Order of two Bloch levels at H in a body-centred cubic lattice with space group Im3̄

A particle in the infinite continuum has H = −∇² + V, with

V = 0.6 C₁ + C₂ + 0.6 C₃
C₁ = cos(x + y) + cos(x − y) + cyclic
C₂ = cos 2x + cos 2y + cos 2z
C₃ = cos(3x + y) + cos(3x − y) + cyclic

Lengths are in units of a/2π and energies of (2πħ/a)²/2m, for a cube of side a. Reciprocal vectors G = (h, j, l) have integer entries with h + j + l even, and |G|² = h² + j² + l².

At Bloch vector k = (1, 0, 0), sector A is even under (x, y, z) → (−x, y, z) and (−y, −z, x). Sector B is even under (x, −y, z) and (x, y, −z), and odd under (−x, y, z). Bound their lowest levels, E_A and E_B, and Δ = E_B − E_A. “+ cyclic” adds the two images, under x → y → z → x, of all the terms before it in its sum.

Bounds are rounded outwards (lower ones down, upper ones up). Percentages and bounds on Δ come from the printed numbers.

Term by term V ≥ −(0.6×6 + 1×3 + 0.6×6) = −10.2, and subdividing the cell proves V ≥ v = −3.03.

Sector A has symmetrized waves of kinetic energy 1, 3, 5, …, of which 14 are needed.

function | kinetic energy t | mean square
f₁ = cos x + cos y + cos z | 1 | 3/2
f₂ = cos x cos y cos z | 3 | 1/8
f₃ = cos(2x + y) + cos(2x − y) + cyclic | 5 | 3
f₄ = cos(2x + z) + cos(2x − z) + cyclic | 5 | 3
f₅ = cos 3x + cos 3y + cos 3z | 9 | 3/2
f₆ = cos 2x cos 2y cos z + cyclic | 9 | 3/8
f₇ = cos 3x cos y cos z + cyclic | 11 | 3/8
f₈ = cos(3x + 2y) + cos(3x − 2y) + cyclic | 13 | 3
f₉ = cos(3x + 2z) + cos(3x − 2z) + cyclic | 13 | 3
f₁₀ = cos(4x + y) + cos(4x − y) + cyclic | 17 | 3
f₁₁ = cos 3x cos 3y cos z + cyclic | 19 | 3/8
f₁₂ = cos 4x cos y cos 2z + cyclic | 21 | 3/8
f₁₃ = cos 5x + cos 5y + cos 5z | 25 | 3/2
f₁₄ = cos(5x + 2y) + cos(5x − 2y) + cyclic | 29 | 3

C₁f₁ = 2 f₁ + 6 f₂ + (1/2) f₃ + (1/2) f₄
C₂f₁ = (1/2) f₁ + (1/2) f₃ + (1/2) f₄ + (1/2) f₅
C₃f₁ = (1/2) f₃ + f₅ + 2 f₇ + (1/2) f₈ + (1/2) f₁₀
Vf₁ = 1.7 f₁ + 3.6 f₂ + 1.1 f₃ + 0.8 f₄ + 1.1 f₅ + 1.2 f₇ + 0.3 f₈ + 0.3 f₁₀
C₁f₃ = f₁ + 6 f₂ + (3/2) f₄ + f₅ + 2 f₆ + 2 f₇ + (1/2) f₈
C₂f₃ = f₁ + (1/2) f₃ + 2 f₆ + (1/2) f₉ + (1/2) f₁₀
C₃f₃ = f₁ + (1/2) f₄ + 2 f₆ + 2 f₇ + 2 f₁₁ + 2 f₁₂ + f₁₃ + (1/2) f₁₄
Vf₃ = 2.2 f₁ + 3.6 f₂ + 0.5 f₃ + 1.2 f₄ + 0.6 f₅ + 4.4 f₆ + 2.4 f₇ + 0.3 f₈ + 0.5 f₉ + 0.5 f₁₀ + 1.2 f₁₁ + 1.2 f₁₂ + 0.6 f₁₃ + 0.3 f₁₄

So f₁ has energy θ = 1 + 1.7 = 2.7, and squared couplings (after normalization) w₂ = 3.6²/12 = 1.08, w₃ = 1.1²×2 = 2.42, w₄ = 0.8²×2 = 1.28, w₅ = 1.1² = 1.21, w₇ = 1.2²/4 = 0.36, w₈ = 0.3²×2 = 0.18 and w₁₀ = 0.3²×2 = 0.18. Orthogonal to f₁ and f₃, H ≥ t + v ≥ 3 − 3.03 = −0.03. So E = −0.51 is a lower bound if the Schur complement of H − E on f₁ and f₃ is nonnegative. Each other function lowers that by at most the product of its couplings over t + v − E, which leaves 3/2 × [[a, b], [b, c]], with
a = 3.21 − 1.08/0.48 − 1.28/2.48 − 1.21/6.48 − 0.36/8.48 − 0.18/10.48 − 0.18/14.48 ≥ 0.185
c = 12.02 − 1.08/0.48 − 2.88/2.48 − 5.2/6.48 − 1.44/8.48 − 0.68/10.48 − 0.5/14.48 − 0.36/16.48 − 0.36/18.48 − 0.36/22.48 − 0.18/26.48 ≥ 7.472
|b| = |2.2 − 1.08/0.48 − 1.92/2.48 − 0.66/6.48 − 0.72/8.48 − 0.18/10.48 − 0.3/14.48| ≤ 1.049
As a > 0 and ac ≥ b², E_A ≥ −0.51. From above, f₁ + u f₃ has energy (2.7 + 4.4 u + 11 u²)/(1 + 2 u²), and u = −0.31 gives E_A ≤ 2.01.

Sector B starts at t = 1, 3, 5, …, of which 20 are needed.

function | t | mean square
g₁ = sin x | 1 | 1/2
g₂ = sin x cos y cos z | 3 | 1/8
g₃ = sin 2x cos y | 5 | 1/4
g₄ = sin 2x cos z | 5 | 1/4
g₅ = sin x cos 2y | 5 | 1/4
g₆ = sin x cos 2z | 5 | 1/4
g₇ = sin 3x | 9 | 1/2
g₈ = sin 2x cos 2y cos z | 9 | 1/8
g₉ = sin 2x cos y cos 2z | 9 | 1/8
g₁₀ = sin x cos 2y cos 2z | 9 | 1/8
g₁₁ = sin 3x cos y cos z | 11 | 1/8
g₁₂ = sin x cos 3y cos z | 11 | 1/8
g₁₃ = sin x cos y cos 3z | 11 | 1/8
g₁₄ = sin 2x cos 3z | 13 | 1/4
g₁₅ = sin 4x cos y | 17 | 1/4
g₁₆ = sin 4x cos z | 17 | 1/4
g₁₇ = sin x cos 4y | 17 | 1/4
g₁₈ = sin 4x cos 2y cos z | 21 | 1/8
g₁₉ = sin 2x cos y cos 4z | 21 | 1/8
g₂₀ = sin x cos 4y cos 2z | 21 | 1/8

C₁g₁ = 2 g₂ + g₃ + g₄
C₂g₁ = −(1/2) g₁ + g₅ + g₆ + (1/2) g₇
C₃g₁ = −g₃ + 2 g₁₂ + g₁₄ + g₁₅
Vg₁ = −0.5 g₁ + 1.2 g₂ + 0.6 g₄ + g₅ + g₆ + 0.5 g₇ + 1.2 g₁₂ + 0.6 g₁₄ + 0.6 g₁₅
C₁g₂ = (1/2) g₁ + (1/2) g₃ + (1/2) g₄ + (1/2) g₅ + (1/2) g₆ + (1/2) g₈ + (1/2) g₉ + (1/2) g₁₀
C₂g₂ = (1/2) g₂ + (1/2) g₁₁ + (1/2) g₁₂ + (1/2) g₁₃
C₃g₂ = −(1/2) g₄ + (1/2) g₅ − (1/2) g₈ + (1/2) g₉ + (1/2) g₁₀ + (1/2) g₁₆ + (1/2) g₁₇ + (1/2) g₁₈ + (1/2) g₁₉ + (1/2) g₂₀
Vg₂ = 0.3 g₁ + 0.5 g₂ + 0.3 g₃ + 0.6 g₅ + 0.3 g₆ + 0.6 g₉ + 0.6 g₁₀ + 0.5 g₁₁ + 0.5 g₁₂ + 0.5 g₁₃ + 0.3 g₁₆ + 0.3 g₁₇ + 0.3 g₁₈ + 0.3 g₁₉ + 0.3 g₂₀

Here θ = 1 − 0.5 = 0.5, and w₂ = 1.2²/4 = 0.36, w₄ = 0.6²/2 = 0.18, w₅ = 1²/2 = 0.5, w₆ = 1²/2 = 0.5, w₇ = 0.5² = 0.25, w₁₂ = 1.2²/4 = 0.36, w₁₄ = 0.6²/2 = 0.18 and w₁₅ = 0.6²/2 = 0.18. Keeping g₁ and g₂, with E = −0.18 below 5 − 3.03:
a = 0.68 − 1.18/2.15 − 0.25/6.15 − 0.36/8.15 − 0.18/10.15 − 0.18/14.15 ≥ 0.015
c = 0.92 − 0.27/2.15 − 0.18/6.15 − 0.1875/8.15 − 0.09/14.15 − 0.0675/18.15 ≥ 0.732
|b| = |0.3 − 0.45/2.15 − 0.15/8.15| ≤ 0.073
As a > 0 and ac ≥ b², E_B ≥ −0.18. From above, g₁ + u g₂ has energy (0.5 + 0.6 u + 0.875 u²)/(1 + 0.25 u²), and u = −0.39 gives E_B ≤ 0.39.

So far −2.19 ≤ Δ ≤ 0.9, which leaves the order open. Now let P project on a sector's n functions of least kinetic energy, listed above or not. Ritz's upper bound ignores the rest. Schur's lower bound keeps the couplings to them, but lowers V to −3.03 among them. Aronszajn's lowers W = V + 3.03 ≥ 0 to WP(PWP)⁻¹PW, and also bounds the second level, which Temple's inequality needs.

sector | n | Ritz (upper) | Schur | Aronszajn | Temple | (upper − best lower)/splitting | time
A | 1 | 2.70 | −0.67 | −0.23 | no bound | 196% | 4 ms
A | 4 | 1.81 | 1.46 | 1.50 | 0.68 | 21% | 4 ms
A | 9 | 1.626 | 1.613 | 1.613 | 1.520 | 0.87% | 5 ms
A | 20 | 1.61600 | 1.61523 | 1.61524 | 1.60454 | 0.051% | 6 ms
A | 45 | 1.61532143 | 1.61532060 | 1.61532060 | 1.61529438 | 5.6×10⁻⁵% | 8 ms
B | 1 | 0.50 | −0.65 | −0.44 | no bound | 63% | 4 ms
B | 6 | 0.196 | 0.093 | 0.098 | −0.132 | 6.6% | 4 ms
B | 17 | 0.134 | 0.119 | 0.119 | 0.057 | 1.0% | 6 ms
B | 38 | 0.12201 | 0.12160 | 0.12160 | 0.11793 | 0.027% | 9 ms
B | 84 | 0.1216494 | 0.1216441 | 0.1216441 | 0.1215583 | 0.00035% | 22 ms

Hence −1.49367733 ≤ Δ ≤ −1.49367120, and B is lower. Among all the levels at this k (uncertified), E_A is band 7 and E_B is shared by bands 1 to 3.

First-order perturbation theory gives Δ = −2.2. Second order gives 2.7 − 1.08/2 − 3.7/4 − 1.21/8 − 0.36/10 − 0.18/12 − 0.18/16 ≈ 1.022 for A, which is provably too low, by about 40% of |Δ|. For B it gives 0.5 − 0.36/2 − 1.18/4 − 0.25/8 − 0.36/10 − 0.18/12 − 0.18/16 ≈ −0.069, which is provably too low, by about 13% of |Δ|.

Against E_B ≈ 0.12164, at n = 17 the Ritz value, 0.13315, is 0.01151 too high and the Schur bound, 0.11925, is 0.00239 too low. The omitted part of the state has mean kinetic energy 17.4 and mean potential −0.2 (uncertified), where the bound assumes −3.03. Giving every omitted function the least of their kinetic energies, 17, makes the Schur bound 0.11869, which multiplies its error by 1.2. Using the floor −10.2 instead makes the Schur bound 0.10475, which multiplies its error by 7.1.